Ground-state phase diagram of the Ising model on the square lattice

The infinite square lattice consists of the integer points (x, y), with metric R² = x² + y². Each site has a spin σ = ±1, and H = Σ J σᵢσⱼ, counting each pair once, with couplings labelled by symmetry class.

class | R² | example | pairs per site
1 | 1 | (0,0) to (1,0) | 2
3 | 4 | (0,0) to (2,0) | 2
4 | 5 | (0,0) to (2,1) | 4

Bound the ground-state energy per site, E₀, for all real J₁, J₃ and J₄.

With spatial averages C = ⟨σᵢσⱼ⟩, the energy per site is E = 2J₁C₁ + 2J₃C₃ + 4J₄C₄. An inequality that holds in every state of a small cluster can be averaged over all the cluster's symmetry images. That makes it a linear constraint on these moments in any configuration, periodic or not. Below, a, b, c, … are the values on a cluster's sites, in order, and brackets give the classes of their pairs.

On the straight row a (0,0), b (1,0), c (2,0) [ab, bc in class 1; ac in 3], ⟨(a−b+c)²⟩ = 3 − 4C₁ + 2C₃ ≥ 1, as the sum is odd, so L₁ = 1 − 2C₁ + C₃ ≥ 0.
On the right triangle a (0,0), b (2,0), c (0,1) [ac in 1; ab in 3; bc in 4], (b+c−a)² ≥ 1 gives L₂ = 1 − C₁ − C₃ + C₄ ≥ 0.
On (0,0), (2,0), (1,2) [ab in 3; ac, bc in 4], (a+b−c)² ≥ 1 gives L₃ = 1 + C₃ − 2C₄ ≥ 0.
On the sites of L₃, (a+b+c)² ≥ 1 gives L₄ = 1 + C₃ + 2C₄ ≥ 0.
On the sites of L₂, (a−b+c)² ≥ 1 gives L₅ = 1 + C₁ − C₃ − C₄ ≥ 0.
On the sites of L₁, (a+b+c)² ≥ 1 gives L₆ = 1 + 2C₁ + C₃ ≥ 0.

These enclose a polytope with 5 vertices. As E is linear, its least value at a vertex bounds E₀ from below.

vertex | k with Lₖ = 0 | C₁ | C₃ | C₄ | E
I | 1, 2, 3, 5 | 1 | 1 | 1 | 2J₁ + 2J₃ + 4J₄
II | 2, 4, 5, 6 | −1 | 1 | −1 | 2J₃ − 2J₁ − 4J₄
III | 1, 2, 4 | 1/2 | 0 | −1/2 | J₁ − 2J₄
IV | 1, 3, 4, 6 | 0 | −1 | 0 | −2J₃
V | 3, 5, 6 | −1/2 | 0 | 1/2 | 2J₄ − J₁

Periodic structures realize these:
I: σ = +1 everywhere.
II: σ = −1 only where x + y ≡ 0 mod 2 (2-site √2×√2 cell).
III: σ = −1 only where y ≡ 0, 1 mod 4 (4-site cell).
IV: σ = −1 only where x − y ≡ 0, 1 mod 4 (4-site cell).
V: σ = −1 only where 2x + y ≡ 0, 1 mod 4 (4-site cell).

As all 5 are realized, the bound is always exact. A realized vertex is a ground state wherever no adjacent vertex (in brackets) is lower:
I: J₁ + 2J₄ ≤ 0 (II), J₁ + 2J₃ + 6J₄ ≤ 0 (III), J₁ + 2J₃ + 2J₄ ≤ 0 (IV), 3J₁ + 2J₃ + 2J₄ ≤ 0 (V).
II: J₁ + 2J₄ ≥ 0 (I), 3J₁ + 2J₄ ≥ 2J₃ (III), J₁ + 2J₄ ≥ 2J₃ (IV), J₁ + 6J₄ ≥ 2J₃ (V).
III: J₁ + 2J₃ + 6J₄ ≥ 0 (I), 2J₃ ≥ 3J₁ + 2J₄ (II), 2J₄ ≥ J₁ + 2J₃ (IV).
IV: J₁ + 2J₃ + 2J₄ ≥ 0 (I), 2J₃ ≥ J₁ + 2J₄ (II), J₁ + 2J₃ ≥ 2J₄ (III), 2J₃ + 2J₄ ≥ J₁ (V).
V: 3J₁ + 2J₃ + 2J₄ ≥ 0 (I), 2J₃ ≥ J₁ + 6J₄ (II), J₁ ≥ 2J₃ + 2J₄ (IV).

The last table starts from the box in which each moment has its own range, and admits the Lₖ by cluster size. It counts the region's vertices and those that a structure realizes. The searches whose results were kept took 0.4 s.

inequalities | vertices | realized | relative volume
none | 8 | 2 | 6.00
up to 3 sites | 5 | 5 | 1.00